Closed-form bounds for a benzenoid C₃₄H₂₀ hydrocarbon of eight rings in the Hubbard model

The molecule is C₃₄H₂₀, with the SMILES c1ccc2c(c1)ccc1c2ccc2c3ccccc3c3ccc4ccc5ccccc5c4c3c12. Its 34 carbons, numbered in that order, have one π orbital each, and the 41 bonds are 1–2–3–4–5–6, 7–8–…–34, 1–6, 4–10, 5–7, 9–34, 13–34, 14–19, 20–33, 23–32 and 26–31. The Hamiltonian is H = −t Σ hᵢⱼ + U Σ nᵢ↑nᵢ↓, where hᵢⱼ = Σσ (c†ᵢσ cⱼσ + h.c.) hops along a bond. Here t = 1 and U = 8, so energies are in units of t.

We bracket E₀, the lowest energy of this finite lattice model with 34 π electrons, from the bond graph and its spectrum. Working figures are rounded, while bounds come from interval arithmetic.

Bounds are rounded outwards (lower ones down, upper ones up), and working figures to the nearest. Gaps and percentages come from the printed bounds.

The graph is bipartite, with the 17 atoms 1, 3, 5, 8, 10, 12, 14, 16, 18, 20, 22, 24, 26, 28, 30, 32 and 34 on one sublattice and 17 on the other, so by Lieb's theorem the ground state has spin 0. Its adjacency matrix A has no zero eigenvalues, and the eigenvalues are ±x, where y = x² solves y¹⁷ − 41y¹⁶ + 758y¹⁵ − … − 3481 = 0. So x = 2.63293, 2.41027, 2.28819, 1.94853, 1.94089, 1.61044, 1.54391, 1.44403, 1.35745, 1.26872, 1.16316, 1, 0.91539, 0.85288, 0.65796, 0.59456 and 0.48908. Dropping the repulsion gives E₀ ≥ −2Σx ≥ −48.237.

At half filling the repulsion equals 4Σ(nᵢ − 1)². Give each atom all of its repulsion and half of each hop. Its d neighbours act as one orbital with hopping √d/2, so that star's lowest energy is 2 − √(4 + d). With 20 of degree 2 and 14 of degree 3, E₀ ≥ −20×0.4495 − 14×0.6458 = −18.0312.

Langer and Mattis's bound splits H − 68 by spin, into two copies of Tσ + 2Σsᵢ(nᵢσ − ½), where Tσ is one spin's hopping and sᵢ = 2nᵢ,−σ − 1 = ±1 is conserved. With s the diagonal matrix of those signs, each is at least −½tr√(A² + 4 − 2(As + sA)). Changing sign on one sublattice reverses only the last term, so by concavity it can be dropped:
E₀ ≥ 68 − tr√(A² + 4) ≈ 68 − 2(3.3064 + 3.1320 + 3.0390 + 2.7923 + 2.7869 + 2.5678 + 2.5266 + 2.4668 + 2.4172 + 2.3685 + 2.3136 + 2.2361 + 2.1995 + 2.1743 + 2.1054 + 2.0865 + 2.0589) = −17.1556, and the certified bound is E₀ ≥ −17.156.

For upper bounds, let the two spins fill the negative levels of −A with opposite staggered potentials ±Δ. At Δ = 3.7, with ω = √(x² + Δ²), each eigenvalue ±x contributes −x²/ω to the hopping energy and Δ/ω to the total staggered moment.

x | eigenvalues | ω | x²/ω | Δ/ω
2.63293 | 2 | 4.5412 | 1.5265 | 0.8148
2.41027 | 2 | 4.4158 | 1.3156 | 0.8379
2.28819 | 2 | 4.3504 | 1.2035 | 0.8505
1.94853 | 2 | 4.1817 | 0.9079 | 0.8848
1.94089 | 2 | 4.1782 | 0.9016 | 0.8855
1.61044 | 2 | 4.0353 | 0.6427 | 0.9169
1.54391 | 2 | 4.0092 | 0.5945 | 0.9229
1.44403 | 2 | 3.9718 | 0.5250 | 0.9316
1.35745 | 2 | 3.9412 | 0.4675 | 0.9388
1.26872 | 2 | 3.9115 | 0.4115 | 0.9459
1.16316 | 2 | 3.8785 | 0.3488 | 0.9540
1.00000 | 2 | 3.8328 | 0.2609 | 0.9654
0.91539 | 2 | 3.8116 | 0.2198 | 0.9707
0.85288 | 2 | 3.7970 | 0.1916 | 0.9745
0.65796 | 2 | 3.7580 | 0.1152 | 0.9846
0.59456 | 2 | 3.7475 | 0.0943 | 0.9873
0.48908 | 2 | 3.7322 | 0.0641 | 0.9914

The hopping energy is −19.5820, and the moment per atom is m = 0.92691. Each atom's double occupancy is (1 − mᵢ²)/4, and uneven moments only lower the total, so this spin-density wave's repulsion is at most 68(1 − m²) ≈ 9.5770, and E₀ ≤ −10.005. A self-consistent unrestricted determinant reaches −10.017, with |n↑ − n↓| = 0.94 (1, 2, 3, 6, 7, 8, 11, 12, 15, 16, 17, 18, 21, 22, 24, 25, 27, 28, 29, 30) and 0.91 (4, 5, 9, 10, 13, 14, 19, 20, 23, 26, 31, 32, 33, 34) on the atoms in brackets.

A product of singlets puts the six-electron ground state on the hexagons {1, 2, 3, 4, 5, 6}, {9, 10, 11, 12, 13, 34}, {14, 15, 16, 17, 18, 19}, {20, 21, 22, 23, 32, 33} and {26, 27, 28, 29, 30, 31} (at most −2.0481 each) and the two-electron one on 7–8 and 24–25 (4 − √20 = −0.4721 each). The other nine bonds average to zero, so E₀ ≤ −11.184.

With the product of singlets, −17.156 ≤ E₀ ≤ −11.184, a gap of 53% of that state's binding energy from separate atoms. Redoing the closed-form constructions at other U, with Δ retuned (to 0, the free determinant, for U ≤ 2), gives:

U | E₀ ≥ | ≤ spin-density wave | ≤ product of singlets | gap to the best of these
0.5 | −44.222 | −43.986 | −39.907 | 0.54%
1 | −40.661 | −39.736 | −36.128 | 2.3%
2 | −34.732 | −31.236 | −29.519 | 11%
4 | −26.363 | −18.786 | −20.000 | 32%
16 | −9.690 | −5.092 | −5.793 | 67%